Proving Temple's hypothesis for ¹A₁, ³A₁ and ³B₂ in HeH₃³⁺ (centred triangle, R = 1.5 bohr)

Two electrons move in the continuum around fixed nuclei: He, H(2) and H(3) form an equilateral triangle, at a distance R from H(1) at its centre, where R = 1.5. In atomic units Ĥ = h₁ + h₂ + 1/r₁₂, with h = −∇²/2 − 1/r_H(1) − 2/r_He − 1/r_H(2) − 1/r_H(3). Energies omit the nuclear repulsion, 2·1/1.5 + 2/1.5 + 1/2.598 + 2·2/2.598 ≈ 4.591. The point group is C2v, with H(1) at (0, 0, −0.30), He at (0, 0, 1.20), H(2) at (0, 1.30, −1.05) and H(3) at (0, −1.30, −1.05). In each of the sectors ¹A₁ (totally symmetric), ³A₁ and ³B₂ (transforming like y), the levels are E₀ ≤ E₁ ≤ …, with each multiplet counted once. How much repulsion must a bound on E₁ keep for Temple's inequality to bound E₀?

Bounds are rounded outwards (lower ones and ρ down, upper ones up). Gaps and widths come from the printed numbers, and the gaps are rounded up.

For a normalized ψ of K symmetrized correlated Gaussians, λ = ⟨Ĥ⟩ is an upper bound and r = (Ĥ − λ)ψ is the residual. If λ < ρ ≤ E₁, then (Ĥ − E₀)(Ĥ − ρ) ≥ 0, which gives Temple's E₀ ≥ λ − ‖r‖²/(ρ − λ). Even with half its kinetic energy, h is certified to stay above −6.1. So with T the electrons' kinetic energy and any s > 0, Ĥ + c ≥ (T + s)/2 for c = 12.2 + s/2. Dividing the product by Ĥ + c discounts the residual's short wavelengths, and gives the weighted bound E₀ ≥ λ − μ(ρ + c)/(ρ − λ) for a certified μ ≥ 2⟨r|(T + s)⁻¹|r⟩. Both norms are rounded up far enough to cover the rounding of λ.

The states of h below −0.89 are counted by the eigenvalues above 1 of its Birman–Schwinger kernel. Expanding that in 1540 Sturmians, with a bound on the rest, shows that eigenvalue number 15 is at most 0.974, so there are only 14: 7×a₁ + 3×b₂ + 3×b₁ + a₂. Gaussian orbitals |i⟩ approximate those, and 3×a₁ + b₂ + 2×b₁ more, marked °, allow for correlation. Bounds on their residuals prove h ≥ Σ eᵢ|i⟩⟨i| − 0.89(1 − P), where P projects on all 20. These are the main ones used below, with their radius about the centre of charge, their mean inverse distance from each kind of centre (which shows where they sit) and their e:

orbital | √⟨r²⟩ | ⟨1/r_H(1)⟩ | ⟨1/r_He⟩ | ⟨1/r_H(2)⟩ | e
1a₁ | 1.29 | 0.86 | 1.79 | 0.44 | −3.539
2a₁ | 1.44 | 1.11 | 0.86 | 0.70 | −2.681
1b₂ | 1.86 | 0.68 | 0.48 | 0.79 | −2.107
3a₁ | 2.2 | 0.79 | 0.54 | 0.61 | −1.660
2b₂ | 2.3 | 0.50 | 0.60 | 0.51 | −1.467
4a₁ | 2.5 | 0.48 | 0.58 | 0.42 | −1.420
5a₁ | 2.8 | 0.46 | 0.48 | 0.43 | −1.243
3b₂ | 3.7 | 0.38 | 0.32 | 0.36 | −1.035
7a₁ | 3.9 | 0.38 | 0.32 | 0.36 | −0.918
8a₁° | 2.4 | 0.78 | 1.28 | 0.44 | −0.711
4b₂° | 2.6 | 0.53 | 0.71 | 0.54 | −0.694
9a₁° | 2.6 | 0.70 | 0.84 | 0.43 | −0.583

Without repulsion a configuration has its bare energy, the sum of its e. A state with an electron outside P is only known to lie above −3.539 − 0.89 = −4.429, a ceiling on every bound from these orbitals. Bazley's projection restores part of the repulsion: by Cauchy–Schwarz, 1/r₁₂ is at least the operator that is (Q r₁₂ Q)⁻¹ on a set Q of configurations and 0 elsewhere, so that replacement lowers every level. A bound is set either by an eigenvalue of the matrix inside Q or by something left outside. Q starts from the lowest two configurations. Each later step adds the lowest one outside if that holds the bound down, and otherwise the one that gains most at that step. The first few give a certificate: with their bare energies D on a diagonal and a rounded matrix M ≥ Q r₁₂ Q, completing squares in D + M⁻¹ − x leaves as many negative ones as there are eigenvalues below x. That is done with the exact M⁻¹ and shown rounded, without terms under 0.0005, and rounding M and x can leave it a little below the table's row for the same configurations. The conclusions use each table's last row, and not these short certificates. Each table also shows how far below λ the two bounds on E₀ fall with that ρ, rounded up.

¹A₁ has 10·11/2 (a₁⊗a₁) + 4·5/2 (b₂⊗b₂) + 5·6/2 (b₁⊗b₁) + 1·2/2 (a₂⊗a₂) = 81 configurations. With K = 256 (67 s), λ = −6.1298640, ‖r‖² = 0.0611, s = 2, c = 13.2 and μ = 4.32×10⁻⁶.

added to Q | its bare energy | ρ set by | ρ | ρ − λ | Temple gap | weighted gap
nothing |  | 1a₁ 2a₁ | −6.220 | −0.0901360 | no bound | no bound
(1a₁)² | −3.539 − 3.539 = −7.078 | 1a₁ 2a₁ | −6.220 | −0.0901360 | no bound | no bound
1a₁ 2a₁ | −3.539 − 2.681 = −6.220 | Q's matrix | −5.543 | 0.5868640 | 0.105 | 0.0000564
1a₁ 3a₁ | −3.539 − 1.660 = −5.199 | Q's matrix | −5.527 | 0.6028640 | 0.102 | 0.0000550
1a₁ 4a₁ | −3.539 − 1.420 = −4.959 | Q's matrix | −5.518 | 0.6118640 | 0.0999 | 0.0000543
1a₁ 8a₁° | −3.539 − 0.711 = −4.250 | Q's matrix | −5.512 | 0.6178640 | 0.0989 | 0.0000538
2a₁ 4a₁ | −2.681 − 1.420 = −4.101 | Q's matrix | −5.506 | 0.6238640 | 0.0980 | 0.0000533
all 81 |  | Q's matrix | −5.465 | 0.6648640 | 0.0919 | 0.0000503

In this order it takes two configurations to lift ρ above λ. For the first three, with x = −5.528:

rows of M | rows of M⁻¹, to four decimals | diagonal of D + M⁻¹ − x
1.224  −0.320  0.179 | 0.8622  0.1573  −0.0276 | −0.6878
−0.320  1.657  −0.550 | 0.1573  0.6807  0.1410 | −0.0113
0.179  −0.550  2.456 | −0.0276  0.1410  0.4407 | 0.7697

The quadratic form is about 0.770(v₃ − 0.036v₁ + 0.183v₂)² − 0.689(v₁ − 0.236v₂)² + 0.0011v₂². Outside Q nothing is below (2a₁)² at −5.362, so E₁ ≥ −5.528, against the table's −5.527.

³A₁ has 10·9/2 (a₁⊗a₁) + 4·3/2 (b₂⊗b₂) + 5·4/2 (b₁⊗b₁) = 61 configurations. With K = 256 (60 s), λ = −5.7002540, ‖r‖² = 0.0553, s = 2, c = 13.2 and μ = 4.46×10⁻⁶.

added to Q | its bare energy | ρ set by | ρ | ρ − λ | Temple gap | weighted gap
nothing |  | 1a₁ 3a₁ | −5.199 | 0.5012540 | 0.111 | 0.0000712
1a₁ 2a₁ | −3.539 − 2.681 = −6.220 | 1a₁ 3a₁ | −5.199 | 0.5012540 | 0.111 | 0.0000712
1a₁ 3a₁ | −3.539 − 1.660 = −5.199 | 1a₁ 4a₁ | −4.959 | 0.7412540 | 0.0747 | 0.0000496
1a₁ 4a₁ | −3.539 − 1.420 = −4.959 | Q's matrix | −4.791 | 0.9092540 | 0.0609 | 0.0000413
1a₁ 7a₁ | −3.539 − 0.918 = −4.457 | Q's matrix | −4.784 | 0.9162540 | 0.0604 | 0.0000410
1a₁ 9a₁° | −3.539 − 0.583 = −4.122 | 1a₁ 5a₁ | −4.782 | 0.9182540 | 0.0603 | 0.0000409
1a₁ 5a₁ | −3.539 − 1.243 = −4.782 | Q's matrix | −4.778 | 0.9222540 | 0.0600 | 0.0000408
all 61 |  | Q's matrix | −4.759 | 0.9412540 | 0.0588 | 0.0000400

Dropping the repulsion already gives ρ > λ. For the first three, with x = −4.793:

rows of M | rows of M⁻¹, to four decimals | diagonal of D + M⁻¹ − x
2.12  −0.40  −0.15 | 0.4879  0.0756  0.0273 | −0.9391
−0.40  2.57  0.03 | 0.0756  0.4009  −0.0003 | −0.0051
−0.15  0.03  2.60 | 0.0273  −0.0003  0.3862 | 0.2202

The quadratic form is about −0.939(v₁ − 0.081v₂ − 0.029v₃)² + 0.221(v₃ + 0.009v₂)² + 0.0009v₂². Outside Q nothing is below 1a₁ 5a₁ at −4.782, so E₁ ≥ −4.793, against the table's −4.791.

³B₂ has 10·4 (a₁⊗b₂) + 5·1 (b₁⊗a₂) = 45 configurations. With K = 256 (62 s), λ = −5.1883981, ‖r‖² = 0.0748, s = 2, c = 13.2 and μ = 5.79×10⁻⁶.

added to Q | its bare energy | ρ set by | ρ | ρ − λ | Temple gap | weighted gap
nothing |  | 1a₁ 2b₂ | −5.006 | 0.1823981 | 0.411 | 0.0002602
1a₁ 1b₂ | −3.539 − 2.107 = −5.646 | 1a₁ 2b₂ | −5.006 | 0.1823981 | 0.411 | 0.0002602
1a₁ 2b₂ | −3.539 − 1.467 = −5.006 | 2a₁ 1b₂ | −4.788 | 0.4003981 | 0.187 | 0.0001217
2a₁ 1b₂ | −2.681 − 2.107 = −4.788 | 1a₁ 3b₂ | −4.574 | 0.6143981 | 0.122 | 0.0000813
1a₁ 3b₂ | −3.539 − 1.035 = −4.574 | Q's matrix | −4.566 | 0.6223981 | 0.121 | 0.0000804
1a₁ 4b₂° | −3.539 − 0.694 = −4.233 | Q's matrix | −4.555 | 0.6333981 | 0.119 | 0.0000791
2b₂ 4a₁ | −1.467 − 1.420 = −2.887 | Q's matrix | −4.553 | 0.6353981 | 0.118 | 0.0000788
all 45 |  | Q's matrix | −4.545 | 0.6433981 | 0.117 | 0.0000779

Dropping the repulsion already gives ρ > λ. For the first three, with x = −4.569:

rows of M | rows of M⁻¹, to four decimals | diagonal of D + M⁻¹ − x
2.39  −0.30  0.10 | 0.4258  0.0537  −0.0149 | −0.6512
−0.30  2.34  −0.14 | 0.0537  0.4356  0.0236 | −0.0014
0.10  −0.14  2.36 | −0.0149  0.0236  0.4258 | 0.2068

The quadratic form is about −0.651(v₁ − 0.082v₂ + 0.023v₃)² + 0.207(v₃ + 0.108v₂)² + 0.0007v₂². Outside Q nothing is below 1a₁ 3b₂ at −4.574, so E₁ ≥ −4.574.

Below, E₀ is enclosed by λ and the smallest gap. Separate Ritz calculations bound E₁ from above. The width of E₀'s enclosure is given relative to the ionization energy (the ion's ground energy, from a separate trial function, less this level's upper bound: −3.538 + 6.129 = 2.591 for ¹A₁, −3.538 + 5.700 = 2.162 for ³A₁, −3.538 + 5.188 = 1.650 for ³B₂).

sector | leading configurations of E₀ → E₁ (uncertified) | E₀ | width | E₁ | E₁ − E₀
¹A₁ | (1a₁)² (86%) → 1a₁ 2a₁ (79%) | [−6.1299143, −6.1298640] | 0.0019% | [−5.465, −5.385] | [0.664, 0.745]
³A₁ | 1a₁ 2a₁ (98%) → 1a₁ 3a₁ (95%) | [−5.7002940, −5.7002540] | 0.0019% | [−4.759, −4.738] | [0.941, 0.963]
³B₂ | 1a₁ 1b₂ (98%) → 1a₁ 2b₂ (95%) | [−5.1884760, −5.1883981] | 0.0047% | [−4.545, −4.502] | [0.643, 0.687]

The second Ritz value of ψ's Gaussians, −4.736 in ³A₁, is above E₁ and would be a false ρ. The lowest triplet is ³A₁, as the same methods give ³B₂ ≥ −5.1884760, ³B₁ ≥ −4.825 and at least −4.429 in every other sector.